Order of two Bloch levels at k = (1/2, 1/2, 0) in a base-centred orthorhombic lattice with space group Cmm2

A particle in the infinite continuum has H = −∇² + V, with

V = −0.1 C₁ − 0.2 C₂ − 0.3 C₃
C₁ = sin z
C₂ = cos x cos y
C₃ = cos x cos y cos z

The coordinates are the phases bᵢ·r of the conventional cell's reciprocal basis, so ∇² = ∂x² + 0.75∂y² + 1.25∂z², with energies in units of ħ²b₁²/2m. Reciprocal vectors G = (h, j, l) have integer entries with h + j even, and |G|² = h² + 0.75j² + 1.25l².

At Bloch vector k = (1/2, 1/2, 0), sector A is even under (x, y, z) → (−x, −y, z). Sector B is odd under (−x, −y, z). Bound their lowest levels, E_A and E_B, and Δ = E_B − E_A.

Bounds are rounded outwards (lower ones down, upper ones up). Percentages, and bounds on Δ for this V, come from the printed numbers.

Term by term V ≥ −(0.1×1 + 0.2×1 + 0.3×1) = −0.6, and subdividing the cell proves V ≥ v = −0.517.

Sector A has symmetrized waves of kinetic energy 0.4375, 1.6875, 1.6875, …, of which 17 are needed.

function | kinetic energy t | mean square
f₁ = cos(x/2 + y/2) | 0.4375 | 1/2
f₂ = cos(x/2 + y/2) cos z | 1.6875 | 1/4
f₃ = cos(x/2 + y/2) sin z | 1.6875 | 1/4
f₄ = cos(x/2 − 3y/2) | 1.9375 | 1/2
f₅ = cos(3x/2 − y/2) | 2.4375 | 1/2
f₆ = cos(x/2 − 3y/2) cos z | 3.1875 | 1/4
f₇ = cos(x/2 − 3y/2) sin z | 3.1875 | 1/4
f₈ = cos(3x/2 − y/2) cos z | 3.6875 | 1/4
f₉ = cos(3x/2 − y/2) sin z | 3.6875 | 1/4
f₁₀ = cos(3x/2 + 3y/2) | 3.9375 | 1/2
f₁₁ = cos(3x/2 + 3y/2) cos z | 5.1875 | 1/4
f₁₂ = cos(3x/2 + 3y/2) sin z | 5.1875 | 1/4
f₁₃ = cos(x/2 + y/2) cos 2z | 5.4375 | 1/4
f₁₄ = cos(x/2 + y/2) sin 2z | 5.4375 | 1/4
f₁₅ = cos(x/2 − 3y/2) sin 2z | 6.9375 | 1/4
f₁₆ = cos(3x/2 − y/2) sin 2z | 7.4375 | 1/4
f₁₇ = cos(3x/2 + 3y/2) sin 2z | 8.9375 | 1/4

C₁f₁ = f₃
C₂f₁ = (1/4) f₁ + (1/4) f₄ + (1/4) f₅ + (1/4) f₁₀
C₃f₁ = (1/4) f₂ + (1/4) f₆ + (1/4) f₈ + (1/4) f₁₁
Vf₁ = −0.05 f₁ − 0.075 f₂ − 0.1 f₃ − 0.05 f₄ − 0.05 f₅ − 0.075 f₆ − 0.075 f₈ − 0.05 f₁₀ − 0.075 f₁₁
C₁f₃ = (1/2) f₁ − (1/2) f₁₃
C₂f₃ = (1/4) f₃ + (1/4) f₇ + (1/4) f₉ + (1/4) f₁₂
C₃f₃ = (1/8) f₁₄ + (1/8) f₁₅ + (1/8) f₁₆ + (1/8) f₁₇
Vf₃ = −0.05 f₁ − 0.05 f₃ − 0.05 f₇ − 0.05 f₉ − 0.05 f₁₂ + 0.05 f₁₃ − 0.0375 f₁₄ − 0.0375 f₁₅ − 0.0375 f₁₆ − 0.0375 f₁₇

So f₁ has energy θ = 0.4375 − 0.05 = 0.3875, and squared couplings (after normalization) w₂ = 0.075²/2 = 0.0028125, w₃ = 0.1²/2 = 0.005, w₄ = 0.05² = 0.0025, w₅ = 0.05² = 0.0025, w₆ = 0.075²/2 = 0.0028125, w₈ = 0.075²/2 = 0.0028125, w₁₀ = 0.05² = 0.0025 and w₁₁ = 0.075²/2 = 0.0028125. Orthogonal to f₁ and f₃, H ≥ t + v ≥ 1.6875 − 0.517 = 1.1705. So E = 0.3723 is a lower bound if the Schur complement of H − E on f₁ and f₃ is nonnegative. Each other function lowers that by at most the product of its couplings over t + v − E, which leaves 1/2 × [[a, b], [b, c]], with
a = 0.0152 − 0.0028125/0.7982 − 0.0025/1.0482 − 0.0025/1.5482 − 0.0028125/2.2982 − 0.0028125/2.7982 − 0.0025/3.0482 − 0.0028125/4.2982 ≥ 0.00397
c = 0.6326 − 0.00125/2.2982 − 0.00125/2.7982 − 0.00125/4.2982 − (1/512)/4.5482 − (9/12800)/6.0482 − (9/12800)/6.5482 − (9/12800)/8.0482 ≥ 0.63057
b = −0.05
As a > 0 and ac ≥ b², E_A ≥ 0.3723. From above, f₁ + u f₃ has energy (0.3875 − 0.1 u + 0.81875 u²)/(1 + 0.5 u²), and u = 0.08 gives E_A ≤ 0.3836.

Sector B starts at t = 0.4375, 1.6875, 1.6875, …, of which 17 are needed.

function | t | mean square
g₁ = sin(x/2 + y/2) | 0.4375 | 1/2
g₂ = sin(x/2 + y/2) sin z | 1.6875 | 1/4
g₃ = sin(x/2 + y/2) cos z | 1.6875 | 1/4
g₄ = sin(x/2 − 3y/2) | 1.9375 | 1/2
g₅ = sin(3x/2 − y/2) | 2.4375 | 1/2
g₆ = sin(x/2 − 3y/2) sin z | 3.1875 | 1/4
g₇ = sin(x/2 − 3y/2) cos z | 3.1875 | 1/4
g₈ = sin(3x/2 − y/2) sin z | 3.6875 | 1/4
g₉ = sin(3x/2 − y/2) cos z | 3.6875 | 1/4
g₁₀ = sin(3x/2 + 3y/2) | 3.9375 | 1/2
g₁₁ = sin(3x/2 + 3y/2) sin z | 5.1875 | 1/4
g₁₂ = sin(3x/2 + 3y/2) cos z | 5.1875 | 1/4
g₁₃ = sin(x/2 + y/2) sin 2z | 5.4375 | 1/4
g₁₄ = sin(x/2 + y/2) cos 2z | 5.4375 | 1/4
g₁₅ = sin(x/2 − 3y/2) sin 2z | 6.9375 | 1/4
g₁₆ = sin(3x/2 − y/2) sin 2z | 7.4375 | 1/4
g₁₇ = sin(3x/2 + 3y/2) sin 2z | 8.9375 | 1/4

C₁g₁ = g₂
C₂g₁ = −(1/4) g₁ − (1/4) g₄ + (1/4) g₅ + (1/4) g₁₀
C₃g₁ = −(1/4) g₃ − (1/4) g₇ + (1/4) g₉ + (1/4) g₁₂
Vg₁ = 0.05 g₁ − 0.1 g₂ + 0.075 g₃ + 0.05 g₄ − 0.05 g₅ + 0.075 g₇ − 0.075 g₉ − 0.05 g₁₀ − 0.075 g₁₂
C₁g₂ = (1/2) g₁ − (1/2) g₁₄
C₂g₂ = −(1/4) g₂ − (1/4) g₆ + (1/4) g₈ + (1/4) g₁₁
C₃g₂ = −(1/8) g₁₃ − (1/8) g₁₅ + (1/8) g₁₆ + (1/8) g₁₇
Vg₂ = −0.05 g₁ + 0.05 g₂ + 0.05 g₆ − 0.05 g₈ − 0.05 g₁₁ + 0.0375 g₁₃ + 0.05 g₁₄ + 0.0375 g₁₅ − 0.0375 g₁₆ − 0.0375 g₁₇

Here θ = 0.4375 + 0.05 = 0.4875, and w₂ = 0.1²/2 = 0.005, w₃ = 0.075²/2 = 0.0028125, w₄ = 0.05² = 0.0025, w₅ = 0.05² = 0.0025, w₇ = 0.075²/2 = 0.0028125, w₉ = 0.075²/2 = 0.0028125, w₁₀ = 0.05² = 0.0025 and w₁₂ = 0.075²/2 = 0.0028125. Keeping g₁ and g₂, with E = 0.4713 below 1.6875 − 0.517:
a = 0.0162 − 0.0028125/0.6992 − 0.0025/0.9492 − 0.0025/1.4492 − 0.0028125/2.1992 − 0.0028125/2.6992 − 0.0025/2.9492 − 0.0028125/4.1992 ≥ 0.00398
c = 0.6331 − 0.00125/2.1992 − 0.00125/2.6992 − 0.00125/4.1992 − (1/512)/4.4492 − (9/12800)/5.9492 − (9/12800)/6.4492 − (9/12800)/7.9492 ≥ 0.63101
b = −0.05
As a > 0 and ac ≥ b², E_B ≥ 0.4713. From above, g₁ + u g₂ has energy (0.4875 − 0.1 u + 0.86875 u²)/(1 + 0.5 u²), and u = 0.08 gives E_B ≤ 0.4836.

So far 0.0877 ≤ Δ ≤ 0.1113, which already puts A lower. Now let P project on a sector's n functions of least kinetic energy, listed above or not. Ritz's upper bound ignores the rest. Schur's lower bound keeps the couplings to them, but lowers V to −0.517 among them. Aronszajn's lowers W = V + 0.517 ≥ 0 to WP(PWP)⁻¹PW, and also bounds the second level, which Temple's inequality needs.

sector | n | Ritz (upper) | Schur | Aronszajn | Temple | (upper − best lower)/splitting | time
A | 1 | 0.388 | 0.370 | 0.370 | 0.357 | 18% | 4 ms
A | 3 | 0.3813 | 0.3728 | 0.3731 | 0.3647 | 8.1% | 4 ms
A | 7 | 0.3770 | 0.3741 | 0.3741 | 0.3695 | 2.9% | 4 ms
A | 17 | 0.374547 | 0.374531 | 0.374531 | 0.374464 | 0.016% | 5 ms
A | 38 | 0.37453280 | 0.37453239 | 0.37453239 | 0.37452914 | 0.00041% | 7 ms
B | 1 | 0.488 | 0.468 | 0.468 | 0.452 | 20% | 4 ms
B | 3 | 0.4813 | 0.4737 | 0.4739 | 0.4657 | 7.3% | 4 ms
B | 7 | 0.4778 | 0.4754 | 0.4754 | 0.4718 | 2.4% | 4 ms
B | 17 | 0.475759 | 0.475746 | 0.475746 | 0.475692 | 0.013% | 5 ms
B | 38 | 0.47574771 | 0.47574738 | 0.47574738 | 0.47574488 | 0.00033% | 7 ms

Hence 0.10121458 ≤ Δ ≤ 0.10121532, and A is lower. Among all the levels at this k (uncertified), E_A is band 1 and E_B is band 2.

First-order perturbation theory gives Δ = 0.1. Second order gives 0.3875 − 0.0078125/1.25 − 0.0025/1.5 − 0.0025/2 − 0.0028125/2.75 − 0.0028125/3.25 − 0.0025/3.5 − 0.0028125/4.75 ≈ 0.37514 for A, which is provably too high, by about 0.60% of |Δ|. For B it gives 0.4875 − 0.0078125/1.25 − 0.0025/1.5 − 0.0025/2 − 0.0028125/2.75 − 0.0028125/3.25 − 0.0025/3.5 − 0.0028125/4.75 ≈ 0.47514, which is provably too low, by about 0.60% of |Δ|.

With λV in place of V, second order predicts Δ ≈ 0.1 λ.

λ | predicted | certified Δ
−1 | −0.100 | [−0.102, −0.101]
0.25 | 0.0250 | [0.0250, 0.0251]
0.5 | 0.0500 | [0.0501, 0.0502]
1 | 0.100 | [0.101, 0.102]
2 | 0.200 | [0.209, 0.210]
4 | 0.400 | [0.466, 0.467]